Gap of a valence-bond solid of spin 3

An infinite chain repeats the sites A, B, of spins 3, 3. H = Σhᵢ has 4P(6) on AB and P(2) + P(3) + P(4) + P(5) + P(6) on BA, where P(J) projects two neighbours on total spin J. Bound the bulk gap Δ.

All bounds are rounded outwards (lower ones down, upper ones up). The percentage width comes from the printed bounds, as does the percentage after “at least”, which is rounded down.

The ground state Ω has n = 1, 5 spin-½ singlets on AB, BA, which caps J at 5, 1, and is unique by the AKLT argument. With x = Sᵢ·Sᵢ₊₁:
AB: J = 0, 1, 2, 3, 4, 5, 6 has x = −12, −11, −9, −6, −2, 3, 9, so h = (x + 12)(x + 11)(x + 9)(x + 6)(x + 2)(x − 3)/1871100
BA: J = 0, 1, 2, 3, 4, 5, 6 has x = −12, −11, −9, −6, −2, 3, 9, so h = (x + 12)(x + 11)(5x⁴ − 26x³ − 207x² + 36x + 3132)/226800

Upper bounds. The single mode ΣuᵢSᵢᶻΩ is orthogonal to Ω. Sᵢᶻ raises a bond's total spin J by at most 1, so the bond costs K|uᵢ − uᵢ₊₁|², with K the product of the top J's probability, the mean squared matrix element and the first penalty. Correlations are ⟨SᵢᶻSⱼᶻ⟩ = (Sᵢ+1)(Sⱼ+1)/3 times −n/(n+2) for each bond between.
bond | J: probability | squared element | K | −n/(n+2)
AB | 0: 1/21, 1: 20/147, 2: 10/49, 3: 5/21, 4: 11/49, 5: 22/147 | 5 → 6: 13/22 | 52/147 | −1/3
BA | 0: 3/7, 1: 4/7 | 1 → 2: 5/2 | 10/7 | −5/7
For uᵢ = (−1)ⁱ a cell has energy 1048/147 and squared norm 88/3, so Δ ≤ 131/539. Optimizing a plane wave that alters Ω's matrix-product tensors on 1, 2 sites (16, 184 parameters, 0.1 s) gives Δ ≤ 0.243, 0.182 at a phase per cell of 0. On 1 site, waves with Sᶻ = 0, 1, 2 give 0.243, 0.243, 0.820.

On three sites the penalized spins of the two bonds overlap by 6j symbols. The lowest sectors of h₁ + h₂ with several states in which both bonds can be penalized:
sites | total spin | bond spins | overlaps | least nonzero level
ABA | 3 | 6 × 2,3,4,5,6 | [[5√65/84,√91/42,3√13/154,√143/924,1/924]] | (E − 1)⁴(196E² − 980E + 559) = 0, E = (35 − 3√74)/14
ABA | 4 | 6 × 2,3,4,5,6 | [[√65/12,√1001/66,√195/66,√55/132,1/132]] | (E − 1)⁴(12E² − 60E + 13) = 0, E = (15 − √186)/6
ABA | 5 | 6 × 2,3,4,5,6 | [[√1430/66,√2002/66,3√10/22,√110/66,1/33]] | 1
ABA | 6 | 6 × 3,4,5,6 | [[√462/33,3√6/11,2√33/33,1/11]] | 1
ABA | 7 | 6 × 4,5,6 | [[2√17/11,√187/22,5/22]] | 1
ABA | 8 | 6 × 5,6 | [[√3/2,1/2]] | 1
BAB has the same least levels as ABA.
Over all sectors, listed or not, the nonzero levels are at least 0.2269 on ABA and BAB. As H² ≥ Σ(hᵢ + hᵢ₊₁)² − Σhᵢ², and h² is at most its largest weight times h, H² ≥ γH holds with γ, set by AB, equal to 0.2269 + 0.2269 − 4, which is not positive.

Lower bounds. Let εₘ be the least nonzero level of m consecutive terms with open ends. Terms more than 1 apart commute, so their products are ≥ 0, and ‖h‖ ≤ 4. Squaring the block and adding its translates, as Knabe did, then gives Δ ≥ (mεₘ − 4)/(m − 1), which no length below makes positive. More flexibly, a semidefinite program makes Σᵢⱼhᵢhⱼ/(m − |i − j|) − γΣhᵢ/m + Y⊗1 − 1⊗Y ≥ 0 on the block, where Y acts on the excited states of m − 1 terms, within each total spin. Over all translates Y cancels and only distant products are missing, so H² ≥ γH and Δ ≥ γ.
m | largest matrix | εₘ ≥ | its total spin and sites | unknowns in Y | γ | seconds
2 | 7 | 0.2269 | 4, ABA | 6 | fails (≈ −1.2) | 0.06
3 | 33 | 0.1906 | 3, ABAB | 188 | fails (≈ −0.011) | 0.5
4 | 189 | 0.2031 | 4, ABABA | 5778 | 0.150 | 54

What mattered at m = 4. Each version of that inequality is limited by a worst block state (uncertified), whose products at distance 0, 1, … add up to about the best γ, in units of its energy. With Y = 0 it has 14, 36, 36, 14% of its energy on successive terms (averaged over degenerate states), whereas Y forces equal shares, on average over where the block starts.
version | % of its energy in the leading parts of h | products by distance | γ
Y = 0 | BA(2): 60, AB(6): 23, BA(3): 15, BA(4): 2, the rest: <1 | 1.702, −2.119, 0.238, 0.007 | none
no products beyond distance 1 | BA(2): 52, AB(6): 24, BA(3): 20, BA(4): 4, the rest: <1 | 1.720, −2.086 | none
full | BA(2): 66, AB(6): 21, BA(3): 11, BA(4): 2, the rest: <1 | 1.636, −1.768, 0.274, 0.008 | 0.150

So 0.150 ≤ Δ ≤ 0.182, a width of 18% of the upper bound. The bound from the best explicit u above is too high by at least 33%.